The equation of state of the extended Hubbard model on a chain with triangles and four sites per cell

Spin-½ electrons move on an infinite one-dimensional lattice with sites A, B, C and D in each cell. Each cell's bonds, with the far end's cell offset in brackets, are of three types:
  α: A–C, A–D, C–A(1), D–A(1)
  β: B–C, B–D
  γ: C–D
Coordination numbers are 4 for A, C and D, and 2 for B.

  H = Σ_bonds [−t T_ij + V n_i n_j] + Σ_sites U d_i,

with T_ij = Σ_σ (c†_iσ c_jσ + h.c.), n_i = n_i↑ + n_i↓ and d_i = n_i↑ n_i↓. Here t = 1, V = −0.5 and U = 8. Let e(n) be the ground-state energy per site at n electrons per site. What do bounds on it prove about the chemical potential, the charge gap at n = 1 and phase separation?

Bounds are rounded outwards (lower ones down, upper ones up), and the lines' intercepts down. Percentages come from the printed numbers.

Lower bounds come from Anderson's argument. In a symmetry-averaged state equivalent terms have equal means, so one cell of H − μ Σ n_i has the same mean as any cluster operator h with the same total coefficient for each type of term. That mean is at least the lowest level of h over all particle numbers. The equivalent sites are C ~ D. The coefficients are optimized on the sites A0 B0 C0 D0, and then on A0 B0 C0 D0 A1 B1 C1 D1, there with T_ij and S_i·S_j allowed on further pairs (S_i the spin at i), in 9 s a point. Sites are named by position, so B1 is site B of cell 1. Upper bounds are from matrix-product states of bond dimension up to 56. The gap between the two is given relative to the energy that the upper bound gains over uncorrelated sites, filled at random so as to minimize just the on-site terms.

At n = 1, with sites numbered from 1 as listed, the coefficients on four sites, at μ = 0.57, round to
  h = −4(T_13 + T_14)/2 − 2(T_23 + T_24)/2 − T_34 + 8 d_1 + 8 d_2 + 16(d_3 + d_4)/2 − 2(n_1 n_3 + n_1 n_4)/2 − (n_2 n_3 + n_2 n_4)/2 − 0.5 n_3 n_4 − 0.57 n_1 − 0.57 n_2 − 1.14(n_3 + n_4)/2.
With 0, 1, 2, … electrons the lowest levels are about 0.00, −4.27, −7.81, −8.531, −8.541, −4.33, 0.71, 6.82, 13.44. The proved minimum gives e ≥ [−8.5412 + 0.57 × 4]/4 ≥ −1.566.

The table's other lower bounds, including all those on 8 sites, come from separate certificates that are not shown. Unless stated otherwise, what follows uses the better lower bound in each row. Each certificate holds at every density, as a line of slope μ below e(n).
n | lower bound, 4 sites | lower bound, 8 sites | upper bound | uncorrelated sites | gap | the better bound's line
1/8 | −0.463 | −0.463 | −0.447 | −0.014 | 3.7% | −0.001 − 3.702n
1/4 | −0.926 | −0.886 | −0.832 | −0.055 | 6.9% | −0.204 − 2.73n
1/2 | −1.668 | −1.393 | −1.358 | −0.219 | 3.1% | −0.595 − 1.596n
3/4 | −1.706 | −1.437 | −1.406 | −0.492 | 3.4% | −1.599 + 0.216n
1 | −1.566 | −1.306 | −1.279 | −0.875 | 6.7% | −3.113 + 1.807n
5/4 | −0.371 | −0.188 | −0.154 | 0.633 | 4.3% | −6.785 + 5.277n
3/2 | 1.032 | 1.216 | 1.248 | 2.031 | 4.1% | −7.342 + 5.705n
13/8 | 1.867 | 1.940 | 1.971 | 2.689 | 4.3% | −7.973 + 6.1n
7/4 | 2.702 | 2.727 | 2.760 | 3.320 | 5.9% | −9.151 + 6.787n
Exactly, e(0) = 0 and e(2) = 4.5.

Since e is convex, its slopes on either side of n lie between those of any chords to a lower and a higher density. The best chords give:
  n = 1/8: μ ≥ (−0.463 − 0)/0.125 ≥ −3.71 and μ ≤ (−0.832 + 0.463)/0.125 ≤ −2.95
  n = 1/4: μ ≥ (−0.886 + 0.447)/0.125 ≥ −3.52 and μ ≤ (−1.358 + 0.886)/0.25 ≤ −1.88
  n = 1/2: μ ≥ (−1.393 + 0.832)/0.25 ≥ −2.25 and μ ≤ (−1.406 + 1.393)/0.25 ≤ −0.05
  n = 3/4: μ ≥ (−1.437 + 1.358)/0.25 ≥ −0.32 and μ ≤ (−1.279 + 1.437)/0.25 ≤ 0.64
  n = 1: μ ≥ (−1.306 + 1.406)/0.25 ≥ 0.40 and μ ≤ (−0.154 + 1.306)/0.25 ≤ 4.61
  n = 5/4: μ ≥ (−0.188 + 1.279)/0.25 ≥ 4.36 and μ ≤ (1.248 + 0.188)/0.25 ≤ 5.75
  n = 3/2: μ ≥ (1.216 + 0.154)/0.25 ≥ 5.48 and μ ≤ (1.971 − 1.216)/0.125 ≤ 6.04
  n = 13/8: μ ≥ (1.940 + 0.154)/0.375 ≥ 5.58 and μ ≤ (2.760 − 1.940)/0.125 ≤ 6.56
  n = 7/4: μ ≥ (2.727 − 1.971)/0.125 ≥ 6.04 and μ ≤ (4.5 − 2.727)/0.25 ≤ 7.10
The charge gap at n = 1, the jump of the slope, is at most 4.61 − 0.40 = 4.21. Chords cannot show that it is positive.

If two densities coexist, e is linear between them. That rules out these pairs, and any that enclose them:
  0 and 1/4: mixed with weights 1/2 and 1/2, they have energy at least −0.443, but e(1/8) ≤ −0.447;
  1/8 and 1/2: mixed with weights 2/3 and 1/3, they have energy at least −0.773, but e(1/4) ≤ −0.832;
  1/4 and 3/4: mixed with weights 1/2 and 1/2, they have energy at least −1.162, but e(1/2) ≤ −1.358;
  1/2 and 1: mixed with weights 1/2 and 1/2, they have energy at least −1.350, but e(3/4) ≤ −1.406;
  3/4 and 5/4: mixed with weights 1/2 and 1/2, they have energy at least −0.813, but e(1) ≤ −1.279;
  1 and 3/2: mixed with weights 1/2 and 1/2, they have energy at least −0.045, but e(5/4) ≤ −0.154;
  3/2 and 7/4: mixed with weights 1/2 and 1/2, they have energy at least 1.9715, but e(13/8) ≤ 1.971;
  13/8 and 2: mixed with weights 2/3 and 1/3, they have energy at least 2.793, but e(7/4) ≤ 2.760.

At a given μ the density minimizes e − μn. A line a + sn and a trial value Φ of e − μn then require a + (s − μ)n ≤ Φ.
  At μ = −1.5 the state with n = 1/2 reaches −0.608, so n ≥ (−0.608 + 0.204)/(−2.73 + 1.5) ≥ 0.32 and n ≤ (−0.608 + 1.599)/(0.216 + 1.5) ≤ 0.58.
  At μ = 0.5 the state with n = 3/4 reaches −1.781, so n ≥ (−1.781 + 1.599)/(0.216 − 0.5) ≥ 0.64 and n ≤ (−1.781 + 3.113)/(1.807 − 0.5) ≤ 1.02.
  At μ = 2.5 the state with n = 1 reaches −3.779, so n ≥ (−3.779 + 3.113)/(1.807 − 2.5) ≥ 0.96 and n ≤ (−3.779 + 6.785)/(5.277 − 2.5) ≤ 1.09.
  At μ = 4.5 the state with n = 1 reaches −5.779, so n ≥ (−5.779 + 3.113)/(1.807 − 4.5) ≥ 0.98 and n ≤ (−5.779 + 6.785)/(5.277 − 4.5) ≤ 1.30.